CH₃ torsion in methacryloyl chloride: the A–E splitting

The CH₃ group of methacryloyl chloride (SMILES C=C(C)C(=O)Cl), with the dihedral O–C–C–C(also bonded to H and H) near 180°, turns about its C–C bond. In cm⁻¹, on 2π-periodic functions,

H = −5.41 d²/dφ² + V, V = 671(1 − cos 3φ)/2.

V was fitted to MP2/def2-TZVP energies along a relaxed scan, and F = 5.41 comes from the reduced moment of inertia; the rounded numbers define H.

H mixes the waves exp(imφ) only within a class of m modulo 3. Let E_A and E_E be the lowest levels for m ≡ 0 and m ≡ 1, and bound δ = E_E − E_A. All claims are about this model, not about experiment.

Bounds, including derived ones, are rounded outwards (lower ones down, upper ones up). Widths, ratios and the difference of two Ritz values come from the printed numbers.

With c = cos 3φ, V = 335.5 − 335.5c ≥ 0. The positive function exp(bc) has local energy Hψ/ψ = V + 48.69(bc − b²(1 − c²)). At b = 1.73 that is 189.7757 − 251.2663c + 145.7243c², least at c = 0.862, so by Barta's inequality both levels are at least 81.46.

In plane waves the diagonal is 5.41m² + 335.5, and m is coupled to m ± 3 by −167.75. For E_E keep the 5 waves m = −5, −2, 1, 4, 7, whose diagonal entries are 470.75, 357.14, 340.91, 422.06, 600.59. The lowest eigenvector of this block is about (0.254, 0.574, 0.655, 0.399, 0.132), and gives E_E ≤ 91.6.

Since V ≥ 0 and E_E ≤ 91.6, on the omitted waves H − E_E is at least the diagonal matrix 5.41m² − 91.6, which is 254.64 at m = −8 and 449.4 at m = 10, and larger beyond. Eliminating them (a Schur complement) therefore takes at most Σₘ H_am H_mb/(5.41m² − 91.6) from the block, as a matrix in a and b. The corners lose 167.75²/254.64 = 110.51 at m = −5 and 167.75²/449.4 = 62.617 at m = 7. With 80.5 subtracted from its diagonal, the lowered block has the positive pivots 279.7, 176.0, 100.6, 61.74, 1.7. So E_E ≥ 80.5.

Keeping more waves of least |m| in each class gives:

waves | E_A | E_E | δ | width/final δ | time
1 | ≤ 335.5 | ≤ 341.0 | no bound | – | 2 ms
3 | [−123, 122] | [−2399, 125] | [−2521, 248] | 5000000 | 8 ms
5 | [83.70, 90.50] | [80.5, 91.6] | [−10, 8] | 32000 | 20 ms
7 | [87.14, 87.37] | [87.07, 87.47] | [−0.30, 0.33] | 1100 | 30 ms
9 | [87.2165, 87.2203] | [87.2158, 87.2240] | [−0.005, 0.008] | 23 | 50 ms
11 | [87.217351, 87.217386] | [87.217897, 87.217987] | [0.00051, 0.00064] | 0.23 | 70 ms
13 | [87.21735691, 87.21735709] | [87.21791352, 87.21791408] | [0.00055643, 0.00055717] | 0.0013 | 80 ms
15 | [87.2173569327, 87.2173569333] | [87.2179136010, 87.2179136031] | [0.0005566677, 0.0005566704] | 4.9×10⁻⁶ | 100 ms

With 1 wave the omitted floor, 48.69 at |m| = 3, is not above the rounded upper bound 335.5, so E_A has no Schur bound. Barta's bound misses E_A by 5.8, or 10000 times δ, and the Schur bound overtakes it with 5 waves. The two levels' brackets separate with 11 waves. The difference of two Ritz values is no bound: with 9 waves it is 0.0037. For methacryloyl chloride the splitting is 16.688 to 16.689 MHz, 0.000103 of the free rotor's value 5.41 cm⁻¹.

Changing one thing at a time:

change | waves | E_A | δ | lower end/0.0005566677
CD₃ (F = 2.78) | 19 | [63.180, 63.181] | [1.361×10⁻⁶, 1.362×10⁻⁶] | 0.00244
CT₃ (F = 1.9) | 23 | [52.467, 52.468] | [1.624×10⁻⁸, 1.625×10⁻⁸] | 2.92×10⁻⁵
coefficient 671 lowered to 570 | 15 | [80.126, 80.127] | [0.001566, 0.001567] | 2.81
coefficient 671 raised to 770 | 15 | [93.663, 93.664] | [0.0002152, 0.0002153] | 0.387

Here H is Mathieu's operator with q = 671/48.69 ≈ 13.7811. The deep-well formula 292.14·√(2/π)·q^(3/4)·exp(−4√q) gives 0.0005931, which is 1.07 times the certified 0.0005566677.

Gaps and ratios use the printed bounds unless stated. Intermediate decimals and uncertified values are each rounded from full precision. The final splitting is the row with 15 waves.